Is there a gap in a qubit chain with the moves 001 ↔ 101, 010 ↔ 111 and 100 ↔ 110?

Each site of an infinite chain has the states |0⟩, |1⟩, and H = Σhᵢ, where hᵢ acts on 3 consecutive sites as P₁ + P₂ + P₃ + P₄, with orthogonal projectors on
P₁: |001⟩ + 3|101⟩
P₂: 3|010⟩ − |111⟩
P₃: |100⟩ − |110⟩
P₄: |011⟩
Bound Δ, the infimum of the positive spectrum over all finite defects and domain walls between zero-energy states.

All bounds are rounded outwards (lower ones down, upper ones up). The percentage width comes from the printed bounds, as does the percentage after “at least”, which is rounded down.

Up to period 3, the repeating pattern on which no term acts is 0.

Upper bounds. H maps a finite defect in such patterns only to other shapes and positions of it, and any positive level among these is at least Δ (z is the Bloch phase per step, tried at ±1). A search of hundreds of defects for low levels gave this example:
- …000 10101111 000… reaches more than 1000 shapes. Keeping 3, 10, 40, 200, 1000 of them, always adding the narrowest neighbour (widths up to 8, 8, 8, 9, 11), and minimizing ⟨H²⟩/⟨H⟩, which ignores zero modes, gives Δ ≤ 2.48, 0.934, 0.928, 0.928, 0.928, the last at z = 1.

On 4 sites, h₁+h₂ splits the strings on which it acts into connected classes:
0001 0010 0101 0111 1010 1111: [[1,0,3,0,0,0], [0,10,0,−3,3,0], [3,0,18,0,0,−3], [0,−3,0,11,0,0], [0,3,0,0,18,−3], [0,0,−3,0,−3,2]]/10, eigenvalues 0.0172, 0.125, 0.702, 1.30, …
0011 1011: [[11,3], [3,19]]/10, eigenvalues 1, 2
0100 0110 1000 1100 1110: [[14,−5,0,0,−3], [−5,15,0,0,0], [0,0,5,−5,0], [0,0,−5,10,−5], [−3,0,0,−5,6]]/10, characteristic polynomial (x − 1)(80x⁴ − 320x³ + 380x² − 120x + 1), eigenvalues 0.00856, 0.483, 1, 1.52, …
1001 1101: [[3,−1], [−1,7]]/5, characteristic polynomial 5x² − 10x + 4, eigenvalues (5 − √5)/5, (5 + √5)/5

On 5 sites, h₁+h₂+h₃ has these classes:
the 29 strings connected to 00001: eigenvalues 0.0307, 0.0478, 0.174, 0.266, …
10011 11011: [[8,−1], [−1,12]]/5, characteristic polynomial 5x² − 20x + 19, eigenvalues (10 − √5)/5, (10 + √5)/5

A short certificate, checked exactly, is M = 0.35{h₂,h₃} + 0.51{h₃,h₄} + 0.14{h₄,h₅} − 0.1{h₁,h₃} + 0.6{h₂,h₄} + 0.5{h₃,h₅} + 0.3{h₁,h₄} + 0.7{h₂,h₅} + {h₁,h₅} + ΣᵢΣ_P aᵢ(P) Pᵢ ≥ 0, where h = ΣP:
projector | a₁, a₂, a₃, a₄, a₅ | 1 − Σa
P₁ | 0.15, −0.35, 0.55, 0, 0.29 | 0.36
P₂ | 0.35, 0.04, 0.09, 0.1, 0.06 | 0.36
P₃ | 0.01, 0.18, 0.45, 0.2, −0.2 | 0.36
P₄ | 0.1, 0.05, 0.4, 0.05, 0.04 | 0.36
The anticommutators have total weight 1 at each distance up to 4, as in H², and farther terms commute and have products ≥ 0. So the translates of M add up to at most H² − 0.36H, and Δ ≥ 0.36.

Lower bounds. Let εₘ be the least nonzero level of m consecutive terms with open ends. Terms more than 2 apart commute, so their products are ≥ 0, and ‖h‖ ≤ 1. Squaring the block and adding its translates, as Knabe did, then gives Δ ≥ (mεₘ − 2²)/(m − 2), which no length below makes positive. More flexibly, a semidefinite program makes Σᵢⱼhᵢhⱼ/(m − |i − j|) − γΣhᵢ/m + Y⊗1 − 1⊗Y ≥ 0 on the block, where Y acts on the excited states of m − 1 terms, within each class of strings that they connect. Over all translates Y cancels and only distant products are missing, so H² ≥ γH and Δ ≥ γ.
m | largest matrix | εₘ ≥ | in the class of | unknowns in Y | γ | seconds
3 | 29 | 0.0306 | 00001 | 42 | fails (≈ −0.013) | 0.03
4 | 63 | 0.0462 | 000001 | 438 | 0.443 | 0.1
5 | 127 | 0.0485 | 0000001 | 2016 | 0.677 | 3
6 | 255 | 0.0485 | 00000001 | 8128 | 0.822 | 86

What mattered at m = 4. Each version of that inequality is limited by a worst block state (uncertified), whose products at distance 0, 1, … add up to about the best γ, in units of its energy. With Y = 0 it has 27, 38, 28, 7% of its energy on successive terms, whereas Y forces equal shares.
version | % of its energy in the leading parts of h | products by distance | γ
Y = 0 | P₂: 48, P₃: 33, P₁: 14, P₄: 5 | 1.000, −0.997, −0.410, 0.066 | none
no products beyond distance 2 | P₂: 61, P₁: 19, P₄: 13, P₃: 7 | 1.0000, −0.4793, −0.4555 | 0.0651
full | P₂: 69, P₁: 15, P₄: 10, P₃: 6 | 1.000, −0.468, −0.416, 0.327 | 0.443

So 0.822 ≤ Δ ≤ 0.928, a width of 11% of the upper bound. The level ε₆ ≤ 0.0486, with ≈0, <1, 1, 7, 45, 47% of its energy on successive terms, lies at least 94% below Δ: the ends put it inside the bulk gap.